Ising network of six spins with a mode that stretches one bond and shortens another

With Pauli matrices X, Y, Z, and no cut-off on the quanta, whose energy is the unit,
H = h + a†a + gV(a + a†), g = 0.6,
h = X₁ + X₂ + X₃ + X₄ + X₅ + X₆ − 0.25(Z₁Z₂ + Z₁Z₅ + Z₂Z₃ + Z₂Z₄ + Z₂Z₆ + Z₃Z₄ + Z₃Z₅ + Z₄Z₅ + Z₅Z₆),
V = −Z₁Z₂ + Z₅Z₆.
Enclose the lowest energy E.

Bounds are rounded outwards (lower ones down, upper ones up). Gaps come from the printed numbers.

h has the lowest level −6.163. With |A|² = A†A, dropping |a + gV|² leaves h − 0.36V² ≥ −6.926, where
V² = 2 − 2Z₁Z₂Z₅Z₆.
The bound ignores the commutators
C = [h, V] = 2i(Y₁Z₂ + Z₁Y₂ − Y₅Z₆ − Z₅Y₆),
D = [V, C] = −4(X₁ + X₂ + X₅ + X₆),
C†C = 16 + 8(X₁X₂ + X₅X₆) − 8(Y₁Z₂Y₅Z₆ + Y₁Z₂Z₅Y₆ + Z₁Y₂Y₅Z₆ + Z₁Y₂Z₅Y₆).

Eigenstates have ⟨[H, Va]⟩ = ⟨(C − V)a − gV²⟩ = 0. Adding cg times this and its adjoint turns the square into |a + g(1 − c)V − gcC|², and leaves h − g²[(1 + c²)V² − c(1 − c)D + c²C†C]. Its lowest level, a lower bound on E for any c, is at least −6.688 at c = 0.05, −6.529 at 0.1, −6.452 at 0.15, −6.461 at 0.2 and −6.567 at 0.25 (near the best of eleven values tried, 30 ms in all). For c = 0.15 the operator is
h − 0.3681V² + 0.0459D − 0.0081C†C = −0.8658 + 0.8164(X₁ + X₂ + X₅ + X₆) + X₃ + X₄ − 0.0648(X₁X₂ + X₅X₆) − 0.25(Z₁Z₂ + Z₁Z₅ + Z₂Z₃ + Z₂Z₄ + Z₂Z₆ + Z₃Z₄ + Z₃Z₅ + Z₄Z₅ + Z₅Z₆) + 0.0648(Y₁Z₂Y₅Z₆ + Y₁Z₂Z₅Y₆ + Z₁Y₂Y₅Z₆ + Z₁Y₂Z₅Y₆) + 0.7362Z₁Z₂Z₅Z₆.

The adiabatic bound works with the coordinate q = (a + a†)/2 instead. The zero-point energy of an oscillator of frequency κ gives a†a ≥ (1 − κ²)q² − (1 − κ)/2, and what is left can be minimized at each q. The lowest level of h + 1.2qV is concave in q, so it lies above its chords, and its slope is at most 2.4 in size. At q = 0, ±0.2, …, ±1.4 it is at least −6.164, −6.191, −6.274, −6.408, −6.589, −6.814, −7.075, −7.368. With κ = 0.55 the worst piece is −6.164 − 0.135q + 0.6975q² − 0.225, at q ≈ 0.097, so E ≥ −6.396. A finer and wider grid gives −6.380 at κ = 0.6, and a coherent state at q = 0 gives E ≤ −6.163.

Ritz gives −6.300 with 1 quantum, −6.3258 with 2 and −6.33291 with 4. From below, E ≥ x if every 64×64 pivot Fₙ = h + n − x − (n + 1)g²VFₙ₊₁⁻¹V is positive, where a completed square shows Fₙ ≥ n/2 for large n. With that and Ritz at 19 quanta, E is in [−6.3331485, −6.3331484] (0.1 s). Relative to the shift from h's level (≈ 0.170) the gaps are 349% (square), 70% (commutator) and 28% (adiabatic).

uncertified means | h | V² | D | C†C
lowest level at c = 0 | −6.10 | 2.31 | 15.43 | 26.21
at c = 0.15 | −6.12 | 2.23 | 15.42 | 27.20
Ritz state, with ⟨a†a⟩ ≈ 0.084 | −5.99 | 2.11 | 14.87 | 31.32

As g varies, with the lower bounds on the left:
g | square | commutator (c) | adiabatic (κ) | E | coherent state
0.15 | −6.207 | −6.180 (0.15) | −6.179 (0.97) | [−6.172, −6.171] | −6.163
0.3 | −6.341 | −6.229 (0.15) | −6.214 (0.9) | [−6.200, −6.199] | −6.163
0.45 | −6.575 | −6.316 (0.15) | −6.281 (0.8) | [−6.250, −6.249] | −6.163
0.6 | −6.926 | −6.452 (0.15) | −6.380 (0.6) | [−6.334, −6.333] | −6.163
0.9 | −8.061 | −6.979 (0.15) | −7.090 (0.1) | [−6.799, −6.798] | −6.618
1.2 | −9.929 | −8.888 (0.1) | −9.108 (0.05) | [−8.652, −8.651] | −8.618